When does a Dirac level dive? Critical couplings of the well 1/√r in two dimensions

In the continuum in two dimensions (ħ = c = 1, unit mass), the radial Dirac equations are G′ + κG/r = (1 + E − V)F and F′ − κF/r = (1 − E + V)G. Here V = −ζf, with f = 1/√r. For κ = −1/2, 1/2 and −3/2, bound the ζ at which the lowest level reaches the lower continuum, E = −1. Errors are relative to that ζ.

Bounds are rounded outwards (lower ones down, upper ones up). Errors come from the printed numbers.

At E = −1, eliminating F leaves the form ∫[(G′ + κG/r)²/(ζf) + (2 − ζf)G²] dr, which is positive until the level dives. Completing the square with any y(r) gives ζ ≥ inf L, where L = (2 + y′ − 2κy/r)/((1 + y²)f). Setting the form to zero for a trial G, with averages in G², gives ζ ≤ (1 + √(1 + PK))/P, with P = ⟨f⟩ and K = ⟨(G′/G + κ/r)²/f⟩. From a simple start, and with coefficients from convex optimization, each step adds the term that does best and can be rounded and proved in interval arithmetic, with near ties going to the shorter formula. A few of the others, picked by rank, are compared with it, using unrounded and uncertified optima. The tables give L at a few radii, the lower bound's error, and the time to round and prove it. Errors are measured from the middle of a validated node count's interval.

Take κ = −1/2.
1. With y = 0.6, L = (2 + 0.6/r)/(1.36f) ≥ 1.61, tightest at r ≈ 0.30.
2. Adding ln(1 + 5r) removes 92% of the error. That gain would be 96% as large with r/(0.5 + r) and 46% with r/(0.01 + r²). With y = 0.24 + 0.312 ln(1 + 5r), y′ + y/r = 0.24/r + 0.312(ln(1 + 5r)/r + 5/(1 + 5r)) and L ≥ 1.867, tightest at r ≈ 0.12 and 1.0.
3. Adding e^(−20r) removes 70% of the error. That gain would be 97% as large with r/(0.02 + r) and 26% with r/√(0.0004 + r²). With y = 0.217 + 0.3185 ln(1 + 5r) − 0.1e^(−20r), y′ + y/r = 0.217/r + 0.3185(ln(1 + 5r)/r + 5/(1 + 5r)) + (2 − 0.1/r)e^(−20r) and L ≥ 1.8836, tightest at r ≈ 0.20 and 1.1.
4. Adding 1/(0.02 + r) removes 36% of the error. That gain would be 84% as large with r/√(1 + r²) and 19% with r e^(−20r). With y = 0.227 + 0.312 ln(1 + 5r) − 0.06e^(−20r) − 0.00208/(0.02 + r), y′ + y/r = 0.227/r + 0.312(ln(1 + 5r)/r + 5/(1 + 5r)) + (1.2 − 0.06/r)e^(−20r) − 0.104/(r(1 + 50r)²) and L ≥ 1.8862, tightest at r ≈ 0.011, 0.18 and 0.94.
A node count gives 1.89081 < ζ < 1.89082.
step | L(0.02) | L(0.14) | L(0.42) | L(0.97) | L(2) | error | time
1 | 3.33 | 1.73 | 1.63 | 1.90 | 2.39 | 15% | 7 ms
2 | 2.229 | 1.868 | 1.877 | 1.867 | 1.886 | 1.3% | 60 ms
3 | 1.8908 | 1.8873 | 1.8902 | 1.8842 | 1.8996 | 0.38% | 0.1 s
4 | 1.8931 | 1.8873 | 1.8912 | 1.8864 | 1.9080 | 0.24% | 0.2 s
G = √r e^(−1.6r) has P = 2√5 √π/5 ≈ 1.58533 and K = ⟨1.6²/f⟩ = 0.48√5 √π ≈ 1.90240, so ζ ≤ 1.8949 (0.22%).

Take κ = 1/2.
1. With y = −0.6, L = (2 + 0.6/r)/(1.36f) ≥ 1.61, tightest at r ≈ 0.30.
2. Adding 1/(0.2 + r) removes 87% of the error. That gain would be 92% as large with r/(0.5 + r). With y = 0.5 − 0.575/(0.2 + r), y′ − y/r = −0.5/r + 2.875(1 + 10r)/(r(1 + 5r)²) and L ≥ 2.37, tightest at r ≈ 0.099 and 0.88.
3. Adding r e^(−2r) removes 46% of the error. That gain would be 76% as large with r/(0.25 + r²). With y = 0.64 − 0.56/(0.2 + r) − 0.81r e^(−2r), y′ − y/r = −0.64/r + 2.8(1 + 10r)/(r(1 + 5r)²) + 1.62r e^(−2r) and L ≥ 2.422, tightest at r ≈ 0.15, 0.52 and 1.2.
A node count gives 2.48242 < ζ < 2.48243.
step | L(0.02) | L(0.15) | L(0.5) | L(1.2) | L(3) | error | time
1 | 3.33 | 1.71 | 1.66 | 2.01 | 2.80 | 35% | 10 ms
2 | 3.09 | 2.40 | 2.45 | 2.41 | 3.06 | 4.5% | 70 ms
3 | 3.283 | 2.423 | 2.428 | 2.422 | 2.735 | 2.4% | 0.1 s
G = r^(3/2) e^(−2.3r) has P = √115 √π/16 ≈ 1.18797 and K = ⟨(2/r − 2.3)²/f⟩ = 437√115 √π/3200 ≈ 2.59570, so ζ ≤ 2.543 (2.4%). G = r e^(−1.6r) has P = 0.3√5 √π ≈ 1.18900 and K = ⟨(1.5/r − 1.6)²/f⟩ = 3√5 √π/5 ≈ 2.37800, so ζ ≤ 2.4865 (0.16%).

Take κ = −3/2.
1. With y = 0.6, L = (2 + 1.8/r)/(1.36f) ≥ 2.79, tightest at r ≈ 0.90.
2. Adding ln(1 + 2r) removes 97% of the error. That gain would be 98% as large with r/(2 + r). With y = 0.235 + 0.3154 ln(1 + 2r), y′ + 3y/r = 0.705/r + 0.3154(3 ln(1 + 2r)/r + 2/(1 + 2r)) and L ≥ 2.9534, tightest at r ≈ 0.57 and 2.0.
3. Adding r/(0.0025 + r²) removes 67% of the error. That gain would be 97% as large with r e^(−2r). With y = 0.252 + 0.3048 ln(1 + 2r) − 0.0093r/(0.0025 + r²), y′ + 3y/r = 0.756/r + 0.3048(3 ln(1 + 2r)/r + 2/(1 + 2r)) − 14.88(1 + 200r²)/(1 + 400r²)² and L ≥ 2.9572, tightest at r ≈ 0.47 and 1.5.
A node count gives 2.95905 < ζ < 2.95906.
step | L(0.2) | L(0.51) | L(0.99) | L(1.7) | L(3) | error | time
1 | 3.62 | 2.90 | 2.79 | 2.93 | 3.31 | 5.7% | 10 ms
2 | 3.0315 | 2.9538 | 2.9554 | 2.9537 | 2.9588 | 0.19% | 50 ms
3 | 2.9732 | 2.9574 | 2.9583 | 2.9574 | 2.9697 | 0.063% | 0.2 s
G = r^(3/2) e^(−1.7r) has P = √85 √π/16 ≈ 1.02133 and K = ⟨1.7²/f⟩ = 119√85 √π/640 ≈ 3.03845, so ζ ≤ 2.9625 (0.12%).

The local and trial bounds alone prove that κ = −1/2 dives before κ = 1/2, and prove that κ = 1/2 dives before κ = −3/2.